A sum of squares for the transverse-field Ising model on a strip of three triangles

Each site has a spin ½ with Pauli matrices X, Y, Z, and a string is a product of these. Enclose the lowest eigenvalue E₀ of
  (a) H = −2Z₁Z₂ − Z₁Z₃ − 3Z₂Z₃ − 2Z₂Z₄ − 3Z₃Z₄ − Z₃Z₅ − 2Z₄Z₅ − 3X₁ − 3X₂ − 3X₃ − 3X₄ − 3X₅
  (b) H = 2Z₁Z₂ + 2Z₁Z₃ + 2Z₂Z₃ + Z₂Z₄ + 2Z₃Z₄ + 2Z₃Z₅ + 2Z₄Z₅ − 2X₁ − 3X₂ − 5X₃ − 3X₄ − 2X₅

Bounds are rounded outwards (lower ones down, upper ones up). Unless stated otherwise, percentages come from the rounded numbers as printed.

(a) Giving each term its own lowest eigenvalue, E₀ ≥ −29. The aim is to write the energy as a constant plus squares A†A, whose means cannot be negative. H is unchanged by the site permutation (1 5)(2 4). Average the ground state over the group that this generates, and write ≃ between operators that then have equal means. Then H ≃ −4Z₁Z₂ − 2Z₁Z₃ − 6Z₂Z₃ − 2Z₂Z₄ − 6X₁ − 6X₂ − 3X₃. In A†A, two strings with real coefficients leave a cross term only if they commute, and a relative factor i reverses that. Take
  A₁ = 3 − Z₄Z₅ − 3X₅ − iZ₃Y₅
    A₁†A₁ = 20 − 6Z₄Z₅ − 18X₅ + 2Z₃Z₄X₅ − 6Z₃Z₅ ≃ 20 − 6Z₁Z₂ − 18X₁ + 2X₁Z₂Z₃ − 6Z₁Z₃
  A₂ = 12 − 6Z₂Z₄ − 6Z₄Z₅ − 9X₄ + 6iZ₁Y₃ − 6iY₃Z₄ + 4iZ₃Y₅
    A₂†A₂ = 385 − 144Z₂Z₄ − 144Z₄Z₅ − 216X₄ + 72Z₂Z₅ − 48Z₃Z₄X₅ + 108Y₃Y₄ − 72Z₁Z₄ ≃ 385 − 144Z₂Z₄ − 144Z₁Z₂ − 216X₂ − 48X₁Z₂Z₃ + 108Y₂Y₃
  A₃ = 2Z₂ − 2Z₃ − iY₂ + iY₃
    A₃†A₃ = 10 − 8Z₂Z₃ − 4X₂ − 4X₃ − 2Y₂Y₃
Let W = 24A₁†A₁ + A₂†A₂ + 54A₃†A₃, and compare it with the energy term by term:
operator | coefficient in W | in 72H
Z₁Z₂ | 24·(−6) − 144 = −288 | −288
Z₁Z₃ | 24·(−6) = −144 | −144
Z₂Z₃ | 54·(−8) = −432 | −432
Z₂Z₄ | −144 | −144
X₁ | 24·(−18) = −432 | −432
X₂ | −216 + 54·(−4) = −432 | −432
X₃ | 54·(−4) = −216 | −216
X₁Z₂Z₃ | 24·2 − 48 = 0 | 0
Y₂Y₃ | 108 + 54·(−2) = 0 | 0
1 | 24·20 + 385 + 54·10 = 1405 | 0
So 72H ≃ W − 1405. As ⟨W⟩ ≥ 0, E₀ ≥ −1405/72 ≥ −19.5139.

For an upper bound, take these blocks side by side (unnormalized, with Z = 1 on ↑):
  2|↑⟩ + |↓⟩ on site 1, with ⟨X₁⟩ = 4/5, ⟨Z₁⟩ = 3/5
  4|↑⟩ + |↓⟩ on site 2, with ⟨X₂⟩ = 8/17, ⟨Z₂⟩ = 15/17
  4|↑⟩ + |↓⟩ on site 3, with ⟨X₃⟩ = 8/17, ⟨Z₃⟩ = 15/17
  4|↑⟩ + |↓⟩ on site 4, with ⟨X₄⟩ = 8/17, ⟨Z₄⟩ = 15/17
  2|↑⟩ + |↓⟩ on site 5, with ⟨X₅⟩ = 4/5, ⟨Z₅⟩ = 3/5
A term's mean is the product of its parts' means in the blocks. This gives ⟨H⟩ = −2·(3/5)·(15/17) − (3/5)·(15/17) − 3·(15/17)·(15/17) − 2·(15/17)·(15/17) − 3·(15/17)·(15/17) − (15/17)·(3/5) − 2·(15/17)·(3/5) − 3·(4/5) − 3·(8/17) − 3·(8/17) − 3·(8/17) − 3·(4/5) ≤ −18.4401.

Hence −19.5139 ≤ E₀ ≤ −18.4401, a gap of 5.8% of the trial energy's depth below the spectrum's mean (at 0). Numerically (uncertified) E₀ ≈ −19.0627, so the upper bound has 58% of the slack. Of the unrounded lower bound's slack in the ground state, in shares rounded to add up, the squares in turn hold 8%, 81%, 11%.

(b) Term by term, E₀ ≥ −28. Average as before. Then H ≃ 4Z₁Z₂ + 4Z₁Z₃ + 4Z₂Z₃ + Z₂Z₄ − 4X₁ − 6X₂ − 5X₃. Take
  A₁ = 2Z₁ + Z₂ + 6Z₃ + Z₄ + Z₅ − 5iY₃
    A₁†A₁ = 68 + 4Z₁Z₂ + 24Z₁Z₃ + 4Z₁Z₄ + 4Z₁Z₅ + 12Z₂Z₃ + 2Z₂Z₄ + 2Z₂Z₅ + 12Z₃Z₄ + 12Z₃Z₅ − 60X₃ + 2Z₄Z₅ ≃ 68 + 6Z₁Z₂ + 36Z₁Z₃ + 6Z₁Z₄ + 4Z₁Z₅ + 24Z₂Z₃ + 2Z₂Z₄ − 60X₃
  A₂ = Z₁ − Z₂ − 2Z₃ − 8Z₄ − 3Z₅ + 7iY₄
    A₂†A₂ = 128 − 2Z₁Z₂ − 4Z₁Z₃ − 16Z₁Z₄ − 6Z₁Z₅ + 4Z₂Z₃ + 16Z₂Z₄ + 6Z₂Z₅ + 32Z₃Z₄ + 12Z₃Z₅ + 48Z₄Z₅ − 112X₄ ≃ 128 + 46Z₁Z₂ + 8Z₁Z₃ − 10Z₁Z₄ − 6Z₁Z₅ + 36Z₂Z₃ + 16Z₂Z₄ − 112X₂
  A₃ = Z₃ + 2Z₄ + 6Z₅ − 6iY₅
    A₃†A₃ = 77 + 4Z₃Z₄ + 12Z₃Z₅ + 24Z₄Z₅ − 72X₅ ≃ 77 + 4Z₂Z₃ + 12Z₁Z₃ + 24Z₁Z₂ − 72X₁
Let W = 5A₁†A₁ + 3A₂†A₂ + 3A₃†A₃:
operator | in W | in 60H
Z₁Z₂ | 5·6 + 3·46 + 3·24 = 240 | 240
Z₁Z₃ | 5·36 + 3·8 + 3·12 = 240 | 240
Z₂Z₃ | 5·24 + 3·36 + 3·4 = 240 | 240
Z₂Z₄ | 5·2 + 3·16 = 58 | 60
X₁ | 3·(−72) = −216 | −240
X₂ | 3·(−112) = −336 | −360
X₃ | 5·(−60) = −300 | −300
Z₁Z₄ | 5·6 + 3·(−10) = 0 | 0
Z₁Z₅ | 5·4 + 3·(−6) = 2 | 0
1 | 5·68 + 3·128 + 3·77 = 955 | 0
So 60H ≃ W − 955 + 2Z₂Z₄ − 24X₁ − 24X₂ − 2Z₁Z₅. As ⟨W⟩ ≥ 0 and no string's mean exceeds 1 in size, E₀ ≥ (−955 − 2 − 24 − 24 − 2)/60 = −1007/60 ≥ −16.7834.

For an upper bound, start from the state with X₁ = X₂ = X₃ = X₄ = X₅ = 1. With c = cos θ and s = sin θ, U = exp(iθG/2) has U†PU = cP + i·sPG if P anticommutes with G. Apply U in turn for
  G = Z₄Y₅, c₁ = 12/13, s₁ = −5/13
  G = Z₁Y₂, c₂ = 12/13, s₂ = −5/13
  G = Y₁Z₃, c₃ = 24/25, s₃ = −7/25
  G = Z₃Y₅, c₄ = 24/25, s₄ = −7/25
Only products of the fixed strings have nonzero means in the starting state, so ⟨Z₁Z₂⟩ = s₂c₃ = −24/65, ⟨Z₁Z₃⟩ = c₂s₃ = −84/325, ⟨Z₂Z₃⟩ = ⟨Z₂Z₄⟩ = ⟨Z₃Z₄⟩ = 0, ⟨Z₃Z₅⟩ = c₁s₄ = −84/325, ⟨Z₄Z₅⟩ = s₁c₄ = −24/65, ⟨X₁⟩ = c₂c₃ = 288/325, ⟨X₂⟩ = c₂ = 12/13, ⟨X₃⟩ = c₃c₄ = 576/625, ⟨X₄⟩ = c₁ = 12/13, ⟨X₅⟩ = c₁c₄ = 288/325. This gives ⟨H⟩ = 2·(−24/65) + 2·(−84/325) + 2·(−84/325) + 2·(−24/65) − 2·(288/325) − 3·(12/13) − 5·(576/625) − 3·(12/13) − 2·(288/325) ≤ −16.2018.

Hence −16.7834 ≤ E₀ ≤ −16.2018, a gap of 3.6% of the trial energy's depth below the spectrum's mean (at 0). Numerically E₀ ≈ −16.4536, so the lower bound has 57% of the slack. The squares hold 30%, 23%, 11%, and the leftover terms 36%.